The vorticity at which a superconducting disc nucleates in a non-uniform field

The linearized Ginzburg–Landau operator H = (−i∇ − A)² acts on the continuum disc r < 1, with ∂ψ/∂r = 0 at r = 1. The field is B = −4 + 12r², plus a line of 0.5 flux quanta at the centre, where ψ vanishes, so A_φ = 0.5/r − 2r + 3r³. Which angular factor e^(imφ) has the lowest level E, and what is E?

Bounds are rounded outwards (lower ones down, upper ones up). Gaps come from the printed numbers.

The enclosed flux is Φ = 0.5 − 2r² + 3r⁴ quanta, and sector m has the potential (m − Φ)²/r². Since 1/6 ≤ Φ ≤ 1.5, any m < 0 or m > 2 has a higher potential everywhere than the nearer of those two, and can't be lowest. Put x = r² and write the radial function as r^|m − 0.5| f(x). For f > 0 obeying the boundary conditions, a sector's lowest level lies within the range of Hf/f (Barta). When its numerator and denominator are expanded in x^j(1 − x)^(n − j), with n the larger degree, Hf/f is a weighted mean of the ratios of their coefficients. Numerical solutions suggest separating the sectors at 1.6.

m = 0: Hf = −4x f″ − 6f′ − (2 − 7x + 12x² − 9x³)f, with f′(1) = −(1/4)f(1).
  f = 18 − 10x + 7x² − 5x³ + 2x⁴, f′ = −10 + 14x − 15x² + 8x³,
  Hf/f = (24 + 6x − 90x² + 197x³ − 213x⁴ + 137x⁵ − 69x⁶ + 18x⁷)/(18 − 10x + 7x² − 5x³ + 2x⁴).
The ratios are 24/18 ≈ 1.33, 174/116 ≈ 1.50, 450/325 ≈ 1.38, 677/510 ≈ 1.33, 635/482 ≈ 1.32, 374/274 ≈ 1.36, 108/87 ≈ 1.24, 10/12 ≈ 0.83, all below 1.6.

m = 1: Hf = −4x f″ − 6f′ + (2 + x − 12x² + 9x³)f, with f′(1) = −(1/4)f(1).
  f = 13 + 2x² − 5x³ + 2x⁴, f′ = 4x − 15x² + 8x³,
  Hf/f = (26 − 27x + 58x² − 35x³ − 25x⁴ + 80x⁵ − 69x⁶ + 18x⁷)/(13 + 2x² − 5x³ + 2x⁴).
The ratios are 26/13 ≈ 2.000, 155/91 ≈ 1.703, 442/275 ≈ 1.607, 760/460 ≈ 1.652, 785/457 ≈ 1.718, 516/269 ≈ 1.918, 186/87 ≈ 2.138, 26/12 ≈ 2.167, all above 1.6.

m = 2: Hf = −4x f″ − 10f′ + (6 − 5x − 12x² + 9x³)f, with f′(1) = −(3/4)f(1).
  f = 7 − 3x, f′ = −3,
  Hf/f = (72 − 53x − 69x² + 99x³ − 27x⁴)/(7 − 3x).
The ratios are 72/7 ≈ 10.29, 235/25 ≈ 9.40, 204/33 ≈ 6.18, 90/19 ≈ 4.74, 22/4 ≈ 5.50, all above 1.6.

So the ground state has m = 0. Polynomials fitted to flatten Hf/f about the numerical energies, checked exactly, for it and for m = 1, which lies about 0.601 higher:
degree | E ≥ | E ≤ | m = 1 level ≥ | ≤ | E's gap/splitting | seconds
3 | 0.96 | 1.57 | 1.59 | 2.20 | 1.0 | 0.01
4 | 1.246 | 1.311 | 1.868 | 1.893 | 0.11 | 0.01
6 | 1.27934 | 1.28027 | 1.88042 | 1.88076 | 0.0015 | 0.01
8 | 1.279806 | 1.279832 | 1.8805855 | 1.8805904 | 4.3e-5 | 0.02
11 | 1.279819060 | 1.279819111 | 1.880587918 | 1.880587959 | 8.5e-8 | 0.04

The candidate sectors' lowest levels are about 1.280 (m = 0), 1.881 (m = 1) and 6.367 (m = 2).

The lowest sector as B is scaled, with the flux line fixed:
factor | m | lower | upper
0.3 | 0 | 1.2884 | 1.2885
0.55 | 0 | 1.2605 | 1.2606
0.85 | 0 | 1.2634 | 1.2635
1 | 0 | 1.2798 | 1.2799
1.1 | 0 | 1.2962 | 1.2963
So E is lower at factor 0.55 than at 0.3, although the field is stronger.